# A lower bound on the energy of every unrestricted Hartree–Fock determinant with a given spin projection: one C–H σ bond and one lone pair of oxirene

Oxirene (C₂H₂O, SMILES C1=CO1, with its heavy atoms numbered from the left). Bond lengths in Å: C2–H5 1.05. We keep 4 electrons in 3 localized RHF/def2-SVP orbitals, and freeze the other 18. Filled in the mean field: 1 = s(O), 2 = σ(C2–H5). Empty: 3 = σ*(C2–H5).

H = Σ h_pq E_pq + ½ Σ (pq|rs) (E_pq E_rs − δ_qr E_ps), where E_pq = a†_p↑ a_q↑ + a†_p↓ a_q↓. It is defined by these rounded integrals, in units of 10 millihartree, with h_pq = h_qp and (pq|rs) = (qp|rs) = (rs|pq). Any others are zero.
h11 = −224, h22 = −198, h33 = −100, h12 = 1, h23 = −9
(11|11) = 85, (11|22) = 24, (11|33) = 24, (22|22) = 72, (22|33) = 66, (33|33) = 67
(23|23) = 15
(11|13) = −1, (11|23) = 3, (22|12) = −1, (22|23) = 2, (33|12) = −1, (33|23) = −1

Proved bounds are rounded outwards, and the gaps between them come from the printed numbers. Means, estimates and other approximate numbers below are rounded one at a time, so a list of them can miss its exact total in the last digit, and one that shows as zero may just be small.

Let E be the lowest energy of any single determinant with two up and two down electrons, whose orbitals are real combinations of these and may differ between the spins. A self-consistent field calculation finds only a stationary point. The aim is to prove how far below it the global minimum can be.

## The energy as a quadratic polynomial

A determinant is described by a density matrix γ for each spin, which is symmetric, has γ² = γ, and has the number of electrons as its trace. The mean-field determinant |220⟩ has the energy −591. If δ↑ and δ↓ are the changes in γ from it, and δ is their sum, the energy changes by exactly
Σ_σ tr F_σ δ_σ + ½ Σ (pq|rs) δ_pq δ_rs − ½ Σ_σ Σ (pr|qs) δ_σpq δ_σrs.
Its Fock matrix F_σpq = h_pq + Σ (pq|rs)(γ↑ + γ↓)_rs − Σ (pr|qs) γ_σrs is
for both spins: F11 = −91, F22 = −78, F33 = 65, F13 = −1, F23 = −1
The exchange term makes this polynomial non-convex. But we may add Σ_σ tr Λ_σ (γ_σ² − γ_σ) for any symmetric matrices Λ, as that is zero for every determinant. It adds tr Λ δ² to the quadratic part. If that makes it positive definite, completing the square gives a lower bound. We settle for the first such bound that comes within 2 millihartree of our upper bound, if one does.

## The natural multipliers

To cancel the linear terms among the filled orbitals and among the empty ones, take Λ = γ (μ − F) γ + (1 − γ)(F − μ)(1 − γ), where μ is free because the trace of δ_σ is zero. That leaves only the elements of F between filled and empty orbitals, which vanish at a stationary point. Choose μ to make the quadratic part as positive as possible:
for both spins, μ = −1: Λ11 = 90, Λ22 = 77, Λ33 = 66

Two kinds of change are most likely to make the quadratic part negative, because they move the two spins oppositely and so cost no Coulomb energy. Let Δ = F_aa − F_ii, averaged over the spins that move. Rotating a filled orbital i towards an empty one a, with δ↑_ia = −δ↓_ia = x, gives 2x² (Δ − (ii|aa) − (ia|ia)). Moving occupation, with δ↑_aa = −δ↑_ii = −δ↓_aa = δ↓_ii = x, gives 2x² (Δ − ½ (ii|ii) − ½ (aa|aa) + (ia|ia)).

| i → a | Δ | bracket for rotating | bracket for moving occupation |
| --- | --- | --- | --- |
| 1 → 3 | 156 | 132 | 80 |
| 2 → 3 | 143 | 62 | 88.5 |

An exact Cholesky factorization shows that the quadratic part is positive definite on traceless δ↑ and δ↓. Its lowest eigenvalue, for tr δ↑² + tr δ↓² = 1, is about 31. Completing the square on the linear terms that remain puts the polynomial's minimum at most 0.04 below −591, so E ≥ −591.04.

Going downhill numerically from 40 random starts gets only about 0.031 below the mean field, so we keep the mean-field determinant.

## What correlation adds

Let E′ be the lowest energy of any state of 4 electrons.

H is small enough to diagonalize numerically, so we use the ground state and its energy to choose a short trial state, allowing up to six configurations and 20 determinants in all. For an upper bound, mix these configurations, where |220⟩ means a†_1↑ a†_1↓ a†_2↑ a†_2↓ acting on the vacuum, and so on:
φ1 = |220⟩
φ2 = |202⟩
The determinant |220⟩ has the energy −2·224 − 2·198 + 85 + 72 + 4·24 = −591. By the Slater–Condon rules, the lower triangle of ⟨φi|H + 591|φj⟩ is
φ1: 0
φ2: 15, 191
Take ψ′ = 50 φ1 − 4 φ2. Then ⟨ψ′|H + 591|ψ′⟩ = −2944 and ⟨ψ′|ψ′⟩ = 2516, so E′ ≤ −591 − 2944/2516 ≤ −592.17.

So no such determinant comes within 1.13 of the true energy.

## Result

So −591.04 ≤ E ≤ −591.00 is proved for this Hamiltonian. No such determinant is more than 0.04 below the mean-field one.

# The same method for one C–H σ bond and one lone pair of oxirene with its C2–H5 bond stretched to 1.45 Å

Oxirene (C₂H₂O, SMILES C1=CO1, with its heavy atoms numbered from the left), with its C2–H5 bond stretched from 1.06 to 1.45 Å. We keep 4 electrons in 3 localized RHF/def2-SVP orbitals, and freeze the other 18. Filled in the mean field: 1 = s(O), 2 = σ(C2–H5). Empty: 3 = σ*(C2–H5).

H = Σ h_pq E_pq + ½ Σ (pq|rs) (E_pq E_rs − δ_qr E_ps), where E_pq = a†_p↑ a_q↑ + a†_p↓ a_q↓. It is defined by these rounded integrals, in units of 10 millihartree, with h_pq = h_qp and (pq|rs) = (qp|rs) = (rs|pq). Any others are zero.
h11 = −221, h22 = −170, h33 = −116, h12 = 1, h13 = 1, h23 = −11
(11|11) = 85, (11|22) = 23, (11|33) = 23, (22|22) = 60, (22|33) = 57, (33|33) = 60
(23|23) = 16
(11|13) = −1, (11|23) = 4, (22|23) = 3, (33|23) = −1

Let E be the lowest energy of any single determinant with two up and two down electrons, whose orbitals are real combinations of these and may differ between the spins.

## The energy as a quadratic polynomial

The mean-field determinant |220⟩ has the energy −545.
Its Fock matrix F_σpq = h_pq + Σ (pq|rs)(γ↑ + γ↓)_rs − Σ (pr|qs) γ_σrs is
for both spins: F11 = −90, F22 = −64, F33 = 28, F12 = 1

## The natural multipliers

Choose μ to make the quadratic part as positive as possible:
for both spins, μ = −11: Λ11 = 79, Λ22 = 53, Λ33 = 39, Λ12 = −1

| i → a | Δ | bracket for rotating | bracket for moving occupation |
| --- | --- | --- | --- |
| 1 → 3 | 118 | 95 | 45.5 |
| 2 → 3 | 92 | 19 | 48 |

An exact Cholesky factorization shows that the quadratic part is positive definite on traceless δ↑ and δ↓. Its lowest eigenvalue, for tr δ↑² + tr δ↓² = 1, is about 9.2. There is no linear term, so E ≥ −545.00.

## What correlation adds

Let E′ be the lowest energy of any state of 4 electrons.

H is small enough to diagonalize numerically, so we use the ground state and its energy to choose a short trial state, allowing up to six configurations and 20 determinants in all. For an upper bound, mix these configurations, where |220⟩ means a†_1↑ a†_1↓ a†_2↑ a†_2↓ acting on the vacuum, and so on:
φ1 = |220⟩
φ2 = |202⟩
The determinant |220⟩ has the energy −2·221 − 2·170 + 85 + 60 + 4·23 = −545. By the Slater–Condon rules, the lower triangle of ⟨φi|H + 545|φj⟩ is
φ1: 0
φ2: 16, 108
Take ψ′ = 20 φ1 − 3 φ2. Then ⟨ψ′|H + 545|ψ′⟩ = −948 and ⟨ψ′|ψ′⟩ = 409, so E′ ≤ −545 − 948/409 ≤ −547.31.

So no such determinant comes within 2.31 of the true energy.

## Result

So it is proved that E = −545 exactly: the mean-field determinant is the global minimum.

# The same method for one C–H σ bond and one lone pair of oxirene with its C2–H5 bond stretched to 2.05 Å

Oxirene (C₂H₂O, SMILES C1=CO1, with its heavy atoms numbered from the left), with its C2–H5 bond stretched from 1.06 to 2.05 Å. We keep 4 electrons in 3 localized RHF/def2-SVP orbitals, and freeze the other 18. Filled in the mean field: 1 = sp(O), 2 = σ(C2–H5). Empty: 3 = σ*(C2–H5).

H = Σ h_pq E_pq + ½ Σ (pq|rs) (E_pq E_rs − δ_qr E_ps), where E_pq = a†_p↑ a_q↑ + a†_p↓ a_q↓. It is defined by these rounded integrals, in units of 10 millihartree, with h_pq = h_qp and (pq|rs) = (qp|rs) = (rs|pq). Any others are zero.
h11 = −220, h22 = −145, h33 = −120, h12 = 1, h13 = 2, h23 = −14
(11|11) = 85, (11|22) = 22, (11|33) = 22, (22|22) = 49, (22|33) = 47, (33|33) = 51
(13|13) = 1, (23|23) = 16
(11|13) = −2, (11|23) = 5, (22|23) = 5, (33|23) = −2

Let E be the lowest energy of any single determinant with two up and two down electrons, whose orbitals are real combinations of these and may differ between the spins.

## The energy as a quadratic polynomial

The mean-field determinant |220⟩ has the energy −508.
Its Fock matrix F_σpq = h_pq + Σ (pq|rs)(γ↑ + γ↓)_rs − Σ (pr|qs) γ_σrs is
for both spins: F11 = −91, F22 = −52, F33 = 1, F12 = 1, F23 = 1

## The natural multipliers

Choose μ to make the quadratic part as positive as possible:
for both spins, μ = −19: Λ11 = 72, Λ22 = 33, Λ33 = 20, Λ12 = −1

| i → a | Δ | bracket for rotating | bracket for moving occupation |
| --- | --- | --- | --- |
| 1 → 3 | 92 | 69 | 25 |
| 2 → 3 | 53 | −10 | 19 |

Here the quadratic part isn't positive. Its lowest eigenvalue, for tr δ↑² + tr δ↓² = 1, is about −5.8. For example, with the nonzero elements
δ↑23 = 1, δ↓23 = −1
it is −20. Either there is a lower determinant, or these multipliers are too weak to show that there isn't.

## A lower determinant

Going downhill numerically from 40 random starts, and keeping the lowest result, leads to these orbitals, as unnormalized combinations of orbitals 1 to 3:
for spin up: (1, 0, 0) and (0, 1, 0.38)
for spin down: (1, 0, −0.01) and (0, 1, −0.46)
Its occupations are about (2.00, 1.70, 0.30), and its mean of S² is about 0.51. Evaluating its energy exactly gives E ≤ −509.55, which is about 1.55 below the mean field.

Its Fock matrix, which the working uses unrounded, has these elements, apart from any that round to zero:
for spin up: F11 = −91.6, F22 = −52.2, F33 = −0.7, F12 = 1, F23 = −22.7
for spin down: F11 = −91.6, F22 = −43.5, F33 = −5.2, F12 = 1.1, F13 = 0.2, F23 = 22.5

With the same rule for Λ about this determinant, the best choice is μ = −25 for spin up and μ = −28 for spin down.

The quadratic part's lowest eigenvalue is then about −0.54, which isn't enough.

## Using the limits on the occupations

So far nothing says directly that each occupation lies between 0 and 1. The term (pp|pp) δ↑_pp δ↓_pp can then be negative even for a filled or an empty orbital, by taking one spin's occupation outside that range. But γ↑_pp γ↓_pp and (1 − γ↑_pp)(1 − γ↓_pp) are nonnegative, so we may subtract multiples of them, which cancels part of that term. Tuning for the most positive quadratic part, with a penalty on large multiples, and then rounding, subtract
7 γ↑33 γ↓33

With the same rule for Λ about this determinant, the best choice is μ = −25 for spin up and μ = −28 for spin down.

The quadratic part's lowest eigenvalue is then about −0.46, which isn't enough.

## Tuning all the multipliers

Large enough multipliers always make the quadratic part positive, but they leave a linear term, and completing the square then costs something. Tuning all the multipliers numerically for the best bound, with a safety margin so that the quadratic part stays positive when they are rounded, gives
for spin up: Λ11 = 66.9, Λ22 = 33.1, Λ33 = 30.5, Λ12 = −0.9, Λ13 = −0.3, Λ23 = 1.2
for spin down: Λ11 = 63.6, Λ22 = 29.4, Λ33 = 36.9, Λ12 = −1, Λ13 = 0.1, Λ23 = 2.8
with no products of occupations subtracted.

An exact Cholesky factorization shows that the quadratic part is positive definite on traceless δ↑ and δ↓. Its lowest eigenvalue, for tr δ↑² + tr δ↓² = 1, is about 0.15. Completing the square on the linear terms that remain puts the polynomial's minimum at most 0.47 below −509.55, so E ≥ −510.02.

That leaves room for a lower determinant, so we try 260 more random starts, but they do no better than the first 40.

## What correlation adds

Let E′ be the lowest energy of any state of 4 electrons.

H is small enough to diagonalize numerically, so we use the ground state and its energy to choose a short trial state, allowing up to six configurations and 20 determinants in all. For an upper bound, mix these configurations, where |2↑↓⟩ means a†_1↑ a†_1↓ a†_2↑ a†_3↓ acting on the vacuum, and so on:
φ1 = |220⟩
φ2 = |202⟩
φ3 = |2↑↓⟩ − |2↓↑⟩
The determinant |220⟩ has the energy −2·220 − 2·145 + 85 + 49 + 4·22 = −508. By the Slater–Condon rules, the lower triangle of ⟨φi|H + 508|φj⟩ is
φ1: 0
φ2: 16, 50
φ3: 2, −12, 76
Take ψ′ = 20 φ1 − 6 φ2 − φ3. Then ⟨ψ′|H + 508|ψ′⟩ = −2188 and ⟨ψ′|ψ′⟩ = 438, so E′ ≤ −508 − 2188/438 ≤ −512.99.

So no such determinant comes within 2.97 of the true energy.

## Result

So −510.02 ≤ E ≤ −509.55 is proved for this Hamiltonian. No such determinant is more than 0.47 below the one that was found.

# The same method for one C=C bond and one lone pair of vinyl acetate with its H7–C1–C2–O3 dihedral at 65°

Vinyl acetate (C₄H₆O₂, SMILES C=COC(C)=O, with its heavy atoms numbered from the left), turned about its C1–C2 bond so that the dihedral H7–C1–C2–O3 is 65° (from 0°). Bond lengths in Å: C1–C2 1.32. We keep 6 electrons in 5 localized RHF/6-31G* orbitals, and freeze the other 40. Filled in the mean field: 1 = σ(C1–C2), 2 = p(O3), 3 = π(C1–C2). Empty: 4 = π*(C1–C2), 5 = σ*(C1–C2).

H = Σ h_pq E_pq + ½ Σ (pq|rs) (E_pq E_rs − δ_qr E_ps), where E_pq = a†_p↑ a_q↑ + a†_p↓ a_q↓. It is defined by these rounded integrals, in units of 5 millihartree, with h_pq = h_qp and (pq|rs) = (qp|rs) = (rs|pq). Any others are zero.
h11 = −648, h22 = −477, h33 = −465, h44 = −428, h55 = −374, h12 = −2, h13 = −5, h14 = 1, h15 = 14, h23 = −20, h24 = 7, h34 = 24, h35 = 2, h45 = −5
(11|11) = 156, (11|22) = 57, (11|33) = 104, (11|44) = 104, (11|55) = 138, (22|22) = 140, (22|33) = 53, (22|44) = 64, (22|55) = 57, (33|33) = 91, (33|44) = 92, (33|55) = 101, (44|44) = 100, (44|55) = 105, (55|55) = 134
(13|13) = 13, (14|14) = 5, (15|15) = 29, (23|23) = 1, (24|24) = 6, (34|34) = 26, (35|35) = 6, (45|45) = 8
(11|12) = 1, (11|15) = −2, (11|23) = 2, (11|24) = −8, (11|34) = −2, (11|35) = −1, (22|12) = −1, (22|13) = 3, (22|14) = −1, (22|15) = −8, (22|23) = 1, (22|24) = 18, (22|34) = −12, (22|45) = 2, (33|12) = 1, (33|15) = 2, (33|23) = 1, (33|24) = −7, (33|34) = 3, (33|35) = −1, (44|12) = 1, (44|13) = 1, (44|14) = −1, (44|15) = −5, (44|23) = 3, (44|24) = −6, (44|34) = −6, (44|35) = −1, (44|45) = 1, (55|12) = 1, (55|23) = 1, (55|24) = −8, (55|35) = −1
(12|14) = −1, (12|35) = −1, (13|14) = −1, (13|23) = 1, (13|25) = −1, (13|35) = 1, (13|45) = 9, (14|34) = 1, (14|35) = 5, (14|45) = −2, (15|23) = −3, (15|34) = 21, (23|24) = −1, (23|34) = −5, (23|45) = 1, (25|45) = −1

Let E be the lowest energy of any single determinant with three up and three down electrons, whose orbitals are real combinations of these and may differ between the spins.

## The energy as a quadratic polynomial

The mean-field determinant |22200⟩ has the energy −1965.
Its Fock matrix F_σpq = h_pq + Σ (pq|rs)(γ↑ + γ↓)_rs − Σ (pr|qs) γ_σrs is
for both spins: F11 = −183, F22 = −118, F33 = −74, F44 = 55, F55 = 183, F12 = −1, F13 = 1, F14 = −1, F15 = −1, F23 = −14, F24 = 1, F34 = 1, F35 = −1, F45 = −1

## The natural multipliers

Choose μ to make the quadratic part as positive as possible:
for both spins, μ = −1: Λ11 = 182, Λ22 = 117, Λ33 = 73, Λ44 = 56, Λ55 = 184, Λ12 = 1, Λ13 = −1, Λ23 = 14, Λ45 = −1

| i → a | Δ | bracket for rotating | bracket for moving occupation |
| --- | --- | --- | --- |
| 1 → 4 | 238 | 129 | 115 |
| 1 → 5 | 366 | 199 | 250 |
| 2 → 4 | 173 | 103 | 59 |
| 2 → 5 | 301 | 244 | 164 |
| 3 → 4 | 129 | 11 | 59.5 |
| 3 → 5 | 257 | 150 | 150.5 |

An exact Cholesky factorization shows that the quadratic part is positive definite on traceless δ↑ and δ↓. Its lowest eigenvalue, for tr δ↑² + tr δ↓² = 1, is about 2.8. Completing the square on the linear terms that remain puts the polynomial's minimum at most 0.08 below −1965, so E ≥ −1965.08.

Going downhill numerically from 40 random starts gets only about 0.075 below the mean field, so we keep the mean-field determinant.

## What correlation adds

Let E′ be the lowest energy of any state of 6 electrons.

H is small enough to diagonalize numerically, so we use the ground state and its energy to choose a short trial state, allowing up to six configurations and 20 determinants in all. For an upper bound, mix these configurations, where |↑2↓↑↓⟩ means a†_1↑ a†_2↑ a†_2↓ a†_3↓ a†_4↑ a†_5↓ acting on the vacuum, and so on:
φ1 = |22200⟩
φ2 = |22020⟩
φ3 = |↑2↑↓↓⟩ − 2|↑2↓↑↓⟩ + |↑2↓↓↑⟩ + |↓2↑↑↓⟩ − 2|↓2↑↓↑⟩ + |↓2↓↑↑⟩
φ4 = |02202⟩
The determinant |22200⟩ has the energy −2·648 − 2·477 − 2·465 + 156 + 140 + 91 + 4·57 + 4·104 + 4·53 − 2·13 − 2·1 = −1965. By the Slater–Condon rules, the lower triangle of ⟨φi|H + 1965|φj⟩ is
φ1: 0
φ2: 26, 133
φ3: 126, 72, 4344
φ4: 29, 0, 72, 528
Take ψ′ = 50 φ1 − 9 φ2 − φ3 − 3 φ4. Then ⟨ψ′|H + 1965|ψ′⟩ = −23103 and ⟨ψ′|ψ′⟩ = 2602, so E′ ≤ −1965 − 23103/2602 ≤ −1973.87.

So no such determinant comes within 8.79 of the true energy.

## Result

So −1965.08 ≤ E ≤ −1965.00 is proved for this Hamiltonian. No such determinant is more than 0.08 below the mean-field one.

# The same method for the out-of-plane π and unpaired electrons of triplet acrylonitrile with its H5–C1–C2–C3 dihedral at 30°

Triplet acrylonitrile (C₃H₃N, SMILES C=CC#N, with its heavy atoms numbered from the left), turned about its C1–C2 bond so that the dihedral H5–C1–C2–C3 is 30° (from 87°). Bond lengths in Å: C3–N 1.16. We keep 4 electrons in 4 delocalized ROHF/6-31G* orbitals of the triplet, named by their main parts, and freeze the other 24. Filled in the mean field: 1 = p(C3) + p(N). Half filled: 2 = p(C1) + p(C2) − p(N), 3 = p(C1) − p(C2) + p(N). Empty: 4 = p(C2) − p(C3) + p(N).

H = Σ h_pq E_pq + ½ Σ (pq|rs) (E_pq E_rs − δ_qr E_ps), where E_pq = a†_p↑ a_q↑ + a†_p↓ a_q↓. It is defined by these rounded integrals, in units of 10 millihartree, with h_pq = h_qp and (pq|rs) = (qp|rs) = (rs|pq). Any others are zero.
h11 = −146, h22 = −125, h33 = −105, h44 = −100, h12 = −3, h13 = 3, h14 = 5, h23 = 8, h24 = 1, h34 = −6
(11|11) = 50, (11|22) = 26, (11|33) = 24, (11|44) = 49, (22|22) = 41, (22|33) = 39, (22|44) = 29, (33|33) = 40, (33|44) = 27, (44|44) = 51
(12|12) = 4, (13|13) = 3, (14|14) = 12, (23|23) = 11, (24|24) = 4, (34|34) = 4
(11|12) = −5, (11|13) = 3, (11|23) = −7, (11|24) = −4, (11|34) = 6, (22|12) = 4, (22|13) = −3, (22|14) = −1, (22|24) = 4, (22|34) = −5, (33|12) = 4, (33|13) = −2, (33|14) = −1, (33|23) = 4, (33|24) = 3, (33|34) = −4, (44|12) = −4, (44|13) = 1, (44|14) = −2, (44|23) = −7, (44|24) = −3, (44|34) = 5
(12|13) = −3, (12|14) = −3, (12|24) = 3, (12|34) = −3, (13|14) = 4, (13|23) = 1, (13|24) = −3, (13|34) = 2, (14|24) = −3, (14|34) = 2, (23|24) = −2, (24|34) = −3

Let E be the lowest energy of any single determinant with three up and one down electron, whose orbitals are real combinations of these and may differ between the spins.

## The energy as a quadratic polynomial

The mean-field determinant |2↑↑0⟩ has the energy −351.
Its Fock matrix F_σpq = h_pq + Σ (pq|rs)(γ↑ + γ↓)_rs − Σ (pr|qs) γ_σrs is
for spin up: F11 = −53, F22 = −49, F33 = −32, F44 = 34, F12 = −5, F13 = 3, F14 = −2, F23 = −3, F24 = −1, F34 = −1
for spin down: F11 = −46, F22 = 3, F33 = 19, F44 = 42, F13 = 1, F14 = 3, F23 = 1, F24 = 3, F34 = −7

## The natural multipliers

Choose μ to make the quadratic part as positive as possible:
for spin up, μ = 12: Λ11 = 65, Λ22 = 61, Λ33 = 44, Λ44 = 22, Λ12 = 5, Λ13 = −3, Λ23 = 3
for spin down, μ = −21: Λ11 = 25, Λ22 = 24, Λ33 = 40, Λ44 = 63, Λ23 = 1, Λ24 = 3, Λ34 = −7

When only one spin can move, either kind gives x² (Δ − (ii|aa) + (ia|ia)).

| i → a | Δ | bracket for rotating | bracket for moving occupation |
| --- | --- | --- | --- |
| 1 → 2, down only | 49 | 27 | 27 |
| 1 → 3, down only | 65 | 44 | 44 |
| 1 → 4 | 87.5 | 26.5 | 49 |
| 2 → 4, up only | 83 | 58 | 58 |
| 3 → 4, up only | 66 | 43 | 43 |

An exact Cholesky factorization shows that the quadratic part is positive definite on traceless δ↑ and δ↓. Its lowest eigenvalue, for tr δ↑² + tr δ↓² = 1, is about 1.0. Completing the square on the linear terms that remain puts the polynomial's minimum at most 1.97 below −351, so E ≥ −352.97.

## A lower determinant

Going downhill numerically from 40 random starts, and keeping the lowest result, leads to these orbitals, as unnormalized combinations of orbitals 1 to 4:
for spin up: (1, 0, 0, 0.12), (0, 1, 0, −0.03) and (0, 0, 1, 0.06)
for spin down: (1, 0.08, −0.09, −0.14)
Its occupations are about (1.95, 1.01, 1.00, 0.04), and its mean of S² is about 2.06. Evaluating its energy exactly gives E ≤ −351.83, which is about 0.83 below the mean field.

Its Fock matrix, which the working uses unrounded, has these elements, apart from any that round to zero:
for spin up: F11 = −53.5, F22 = −48.7, F33 = −31.5, F44 = 33.1, F12 = −3.3, F13 = 1.1, F14 = −10.6, F23 = −2.7, F24 = 1.9, F34 = −3.8
for spin down: F11 = −43.9, F22 = 3.5, F33 = 19.3, F44 = 41.5, F12 = −3.5, F13 = 4.7, F14 = 11.3, F23 = 1, F24 = 2.5, F34 = −6.9

Use the same rule for Λ, about this determinant. Choose μ to make the quadratic part as positive as possible, and round:
for spin up, μ = 8: Λ11 = 62.3, Λ22 = 56.8, Λ33 = 39.7, Λ44 = 27.3, Λ12 = 3.2, Λ13 = −0.7, Λ14 = 4.1, Λ23 = 2.7, Λ24 = −0.4, Λ34 = 0.6
for spin down, μ = −20: Λ11 = 26.8, Λ22 = 23.8, Λ33 = 39.7, Λ44 = 62.5, Λ12 = 0.5, Λ13 = 0.3, Λ14 = 4.4, Λ23 = 0.6, Λ24 = 2, Λ34 = −6.3

An exact Cholesky factorization shows that the quadratic part is positive definite on traceless δ↑ and δ↓. Its lowest eigenvalue, for tr δ↑² + tr δ↓² = 1, is about 3.2. Completing the square on the linear terms that remain puts the polynomial's minimum at most 0.01 below −351.83, so E ≥ −351.84.

## Result

So −351.84 ≤ E ≤ −351.83 is proved for this Hamiltonian. No such determinant is more than 0.01 below the one that was found.

# The same method for 5 electrons in 5 orbitals of the radical C1=N[N]1

The radical CHN₂ (SMILES C1=N[N]1, with its heavy atoms numbered from the left). Bond lengths in Å: C–N2, C–N3 1.29; N2–N3 1.48; C–H 1.07. We keep 5 electrons in 5 localized ROHF/6-31G* orbitals of the doublet, and freeze the other 16. Filled in the mean field: 1 = σ(C–H), 2 = π(C–N2–N3). Half filled: 3 = π*(N2–N3). Empty: 4 = p(C) − p(N2) − p(N3), 5 = σ*(C–H).

H = Σ h_pq E_pq + ½ Σ (pq|rs) (E_pq E_rs − δ_qr E_ps), where E_pq = a†_p↑ a_q↑ + a†_p↓ a_q↓. It is defined by these rounded integrals, in units of 10 millihartree, with h_pq = h_qp and (pq|rs) = (qp|rs) = (rs|pq). Any others are zero.
h11 = −250, h22 = −213, h33 = −168, h44 = −184, h55 = −149, h15 = −21, h24 = −17
(11|11) = 71, (11|22) = 35, (11|33) = 27, (11|44) = 45, (11|55) = 66, (22|22) = 47, (22|33) = 45, (22|44) = 46, (22|55) = 34, (33|33) = 50, (33|44) = 41, (33|55) = 27, (44|44) = 51, (44|55) = 43, (55|55) = 67
(12|12) = 1, (14|14) = 4, (15|15) = 16, (23|23) = 12, (24|24) = 10, (25|25) = 1, (34|34) = 8, (45|45) = 2
(11|15) = 3, (11|24) = 11, (22|15) = 7, (22|24) = −1, (33|15) = 4, (33|24) = −8, (44|15) = 10, (44|24) = 6, (55|15) = −1, (55|24) = 10
(12|14) = 2, (12|25) = 1, (12|45) = 2, (14|25) = 1, (14|45) = 3, (15|24) = 4, (23|34) = −9, (25|45) = 1

Let E be the lowest energy of any single determinant with three up and two down electrons, whose orbitals are real combinations of these and may differ between the spins.

## The energy as a quadratic polynomial

The mean-field determinant |22↑00⟩ has the energy −706.
Its Fock matrix F_σpq = h_pq + Σ (pq|rs)(γ↑ + γ↓)_rs − Σ (pr|qs) γ_σrs is
for spin up: F11 = −83, F22 = −64, F33 = −36, F44 = 17, F55 = 61, F15 = −1, F24 = 3
for spin down: F11 = −83, F22 = −52, F33 = 14, F44 = 25, F55 = 61, F15 = −1, F24 = −6

## The natural multipliers

Choose μ to make the quadratic part as positive as possible:
for spin up, μ = 1: Λ11 = 84, Λ22 = 65, Λ33 = 37, Λ44 = 16, Λ55 = 60
for spin down, μ = −39: Λ11 = 44, Λ22 = 13, Λ33 = 53, Λ44 = 64, Λ55 = 100

| i → a | Δ | bracket for rotating | bracket for moving occupation |
| --- | --- | --- | --- |
| 1 → 3, down only | 97 | 70 | 70 |
| 1 → 4 | 104 | 55 | 47 |
| 1 → 5 | 144 | 62 | 91 |
| 2 → 3, down only | 66 | 33 | 33 |
| 2 → 4 | 79 | 23 | 40 |
| 2 → 5 | 119 | 84 | 63 |
| 3 → 4, up only | 53 | 20 | 20 |
| 3 → 5, up only | 97 | 70 | 70 |

An exact Cholesky factorization shows that the quadratic part is positive definite on traceless δ↑ and δ↓. Its lowest eigenvalue, for tr δ↑² + tr δ↓² = 1, is about 0.69. Completing the square on the linear terms that remain puts the polynomial's minimum at most 6.02 below −706, so E ≥ −712.02.

## A lower determinant

Going downhill numerically from 40 random starts, and keeping the lowest result, leads to these orbitals, as unnormalized combinations of orbitals 1 to 5:
for spin up: (1, 0, 0, 0, 0), (0, 1, 0, −0.15, 0) and (0, 0, 1, 0, 0)
for spin down: (1, 0, 0, 0, 0.01) and (0, 1, 0, 0.21, 0)
Its occupations are about (2.00, 1.94, 1.00, 0.06, 0.00), and its mean of S² is about 0.87. Evaluating its energy exactly gives E ≤ −707.78, which is about 1.78 below the mean field.

Its Fock matrix, which the working uses unrounded, has these elements, apart from any that round to zero:
for spin up: F11 = −80.6, F22 = −63.5, F33 = −39.6, F44 = 19, F55 = 62.9, F15 = 0.3, F24 = 12.7
for spin down: F11 = −82.1, F22 = −50.1, F33 = 16.7, F44 = 22, F55 = 62.2, F15 = −1.6, F24 = −16

Use the same rule for Λ, about this determinant. Choose μ to make the quadratic part as positive as possible, and round:
for spin up, μ = −11: Λ11 = 69.6, Λ22 = 53.9, Λ33 = 28.6, Λ44 = 32.4, Λ55 = 73.9, Λ24 = −3.3
for spin down, μ = −32: Λ11 = 50.1, Λ22 = 23, Λ33 = 48.7, Λ44 = 55.8, Λ55 = 94.2, Λ15 = −0.4, Λ24 = −7.2

An exact Cholesky factorization shows that the quadratic part is positive definite on traceless δ↑ and δ↓. Its lowest eigenvalue, for tr δ↑² + tr δ↓² = 1, is about 3.8. Completing the square on the linear terms that remain puts the polynomial's minimum at most 0.01 below −707.78, so E ≥ −707.79.

## What correlation adds

Let E′ be the lowest energy of any state of 5 electrons.

H is small enough to diagonalize numerically, so we use the ground state and its energy to choose a short trial state, allowing up to six configurations and 20 determinants in all. For an upper bound, mix these configurations, where |2↑↑↓0⟩ means a†_1↑ a†_1↓ a†_2↑ a†_3↑ a†_4↓ acting on the vacuum, and so on:
φ1 = |22↑00⟩
φ2 = |2↑↑↓0⟩ − |2↑↓↑0⟩
φ3 = |20↑20⟩
φ4 = |02↑02⟩
φ5 = |↑↑↑↓↓⟩ − 2|↑↓↑↑↓⟩ + |↑↓↑↓↑⟩ + |↓↑↑↑↓⟩ − 2|↓↑↑↓↑⟩ + |↓↓↑↑↑⟩
The determinant |22↑00⟩ has the energy −2·250 − 2·213 − 168 + 71 + 47 + 4·35 + 2·27 + 2·45 − 2·1 − 12 = −706. By the Slater–Condon rules, the lower triangle of ⟨φi|H + 706|φj⟩ is
φ1: 0
φ2: 15, 100
φ3: 10, −19, 92
φ4: 16, 0, 0, 194
φ5: 24, −6, 12, 12, 1806
Take ψ′ = 100 φ1 − 16 φ2 − 13 φ3 − 8 φ4 − φ5. Then ⟨ψ′|H + 706|ψ′⟩ = −56622 and ⟨ψ′|ψ′⟩ = 10757, so E′ ≤ −706 − 56622/10757 ≤ −711.26.

So no such determinant comes within 3.47 of the true energy.

## Result

So −707.79 ≤ E ≤ −707.78 is proved for this Hamiltonian. No such determinant is more than 0.01 below the one that was found.